Coupled CH₃ tops in 4,5-dimethyloxazole

In 4,5-dimethyloxazole (SMILES Cc1ncoc1C), top 1 is a CH₃ on C and top 2 a CH₃ on C, with top 2 nearer to the O atom. Let φᵢ be top i's angle from the potential's minimum, right-handed about the bond that points out to it. With pᵢ = −i∂/∂φᵢ, yᵢ = 1 − cos 3φᵢ and sᵢ = sin 3φᵢ, the model on the torus is, in cm⁻¹,

H = 5.4p₁² + 5.39p₂² + 0.03p₁p₂ + 135y₁ + 165y₂ − 7y₁y₂ + 19s₁s₂.

The potential was fitted to MP2/def2-TZVP energies of relaxed structures (rms error 5 cm⁻¹), and the kinetic terms come from the moments of inertia; the rounded numbers define H. Each pᵢ is conserved modulo 3. Let E(σ₁,σ₂) be the lowest level with pᵢ ≡ σᵢ, and bound E(0,0), E(1,0), E(0,1), E(1,1) and E(1,−1) well enough to order them. All claims are about this model, not about experiment.

Bounds, including derived ones and the separated tops' levels, are rounded outwards (lower ones down, upper ones up), unless marked ≈. The percentage comes from the printed numbers.

First separate the tops, using 0.03p₁p₂ ≥ −0.015(p₁² + p₂²), −7y₁y₂ ≥ −3.5(y₁² + y₂²) and 19s₁s₂ ≥ −9.5(s₁² + s₂²), with y² = 2y − s². Then H ≥ h₁ + h₂, with h₁ = 5.385p₁² + 128y₁ − 6s₁² and h₂ = 5.375p₂² + 158y₂ − 6s₂². Plane waves with a bounded tail give their two lowest levels from below: h₁ has 50.536 and 146.862 for σ = 0, and 50.614 and 144.995 for σ = ±1; h₂ has 56.853 and 165.095 for σ = 0, and 56.886 and 164.17 for σ = ±1. The sum of the two tops' lowest levels bounds a sector's lowest level. The smaller sum with one top excited, β, bounds its next level.

sector | separable bound | β
(0,0) | 107.389 | 203.715
(1,0) | 107.467 | 201.848
(0,1) | 107.422 | 203.748
(1,1) | 107.5 | 201.881
(1,−1) | 107.5 | 201.881

Against the upper bound E(0,0) ≤ 113.615834 found below, this is 6.23 too low (5.5% of E(0,0), in 400 ms), whereas the product state closest to the last Ritz vector below gives E(0,0) ≤ 113.76, 0.14 higher. Switching on one coupling at a time (uncertified), 0.03p₁p₂ moves the level by −0.00010 and leaves a slack of 0.15; −7y₁y₂ moves the level by −0.29 and leaves a slack of 0.50; 19s₁s₂ moves the level by −0.14 and leaves a slack of 5.5.

In waves with pᵢ = σᵢ + 3kᵢ, the diagonal is the kinetic energy plus 293, and the elements for a step in (p₁, p₂) are −64 for ±(3, 0), −79 for ±(0, 3), −6.5 for ±(3, 3) and 3 for ±(3, −3). Keep |kᵢ| ≤ M. The Ritz vector's mean and variance, evaluated exactly, go into Temple's inequality with β. In the table it first beats the separable bound at M = 2, where it is 114.257 − 325.32/(203.715 − 114.257) ≈ 110.62 for E(0,0). Differences between sectors are taken before the levels' bounds are rounded.

M | E(0,0) | E(1,0) − E(0,0) | E(0,1) − E(0,0) | E(1,1) − E(1,−1) | time
1 | [71, 131] | [−62, 61] | [−61, 61] | [−70, 70] | 9 ms
2 | [110.6, 114.3] | [−4.2, 3.9] | [−4.5, 4.0] | [−6, 6] | 20 ms
3 | [113.543, 113.625] | [−0.05, 0.15] | [−0.11, 0.12] | [−0.18, 0.18] | 40 ms
4 | [113.61521, 113.61588] | [0.0627, 0.0644] | [0.0259, 0.0282] | [−0.0020, 0.0020] | 60 ms
5 | [113.615831, 113.615835] | [0.063675, 0.063682] | [0.027438, 0.027450] | [−9×10⁻⁶, 10×10⁻⁶] | 80 ms
6 | [113.615833, 113.615834] | [0.063679, 0.063680] | [0.027446, 0.027447] | [1.91×10⁻⁷, 2.32×10⁻⁷] | 100 ms
7 | [113.615833, 113.615834] | [0.063679, 0.063680] | [0.027446, 0.027447] | [2.1135×10⁻⁷, 2.1141×10⁻⁷] | 200 ms

The sign of E(1,0) − E(0,0) is fixed at M = 4, the sign of E(0,1) − E(0,0) is fixed at M = 4 and the sign of E(1,1) − E(1,−1) is fixed at M = 6. The last row's bounds also put E(1,0) − E(0,1) in [0.036233, 0.036234] and E(1,−1) − E(1,0) in [0.027435, 0.027436], so the order in 4,5-dimethyloxazole is E(0,0) < E(0,1) < E(1,0) < E(1,−1) < E(1,1). The splitting E(1,0) − E(0,0) is 1.9090 to 1.9091 GHz. For independent tops the splittings would add; here the mean of E(1,±1) departs from that by an amount in [−1.11×10⁻⁵, −1.10×10⁻⁵]. Alone, and uncertified, 0.03p₁p₂ would make E(1,1) − E(1,−1) equal to 1.2×10⁻⁶, and 19s₁s₂ to −2.0×10⁻⁸.

Gaps and ratios use the printed bounds unless stated. Intermediate decimals and uncertified values are each rounded from full precision. The conclusions use the row M = 7.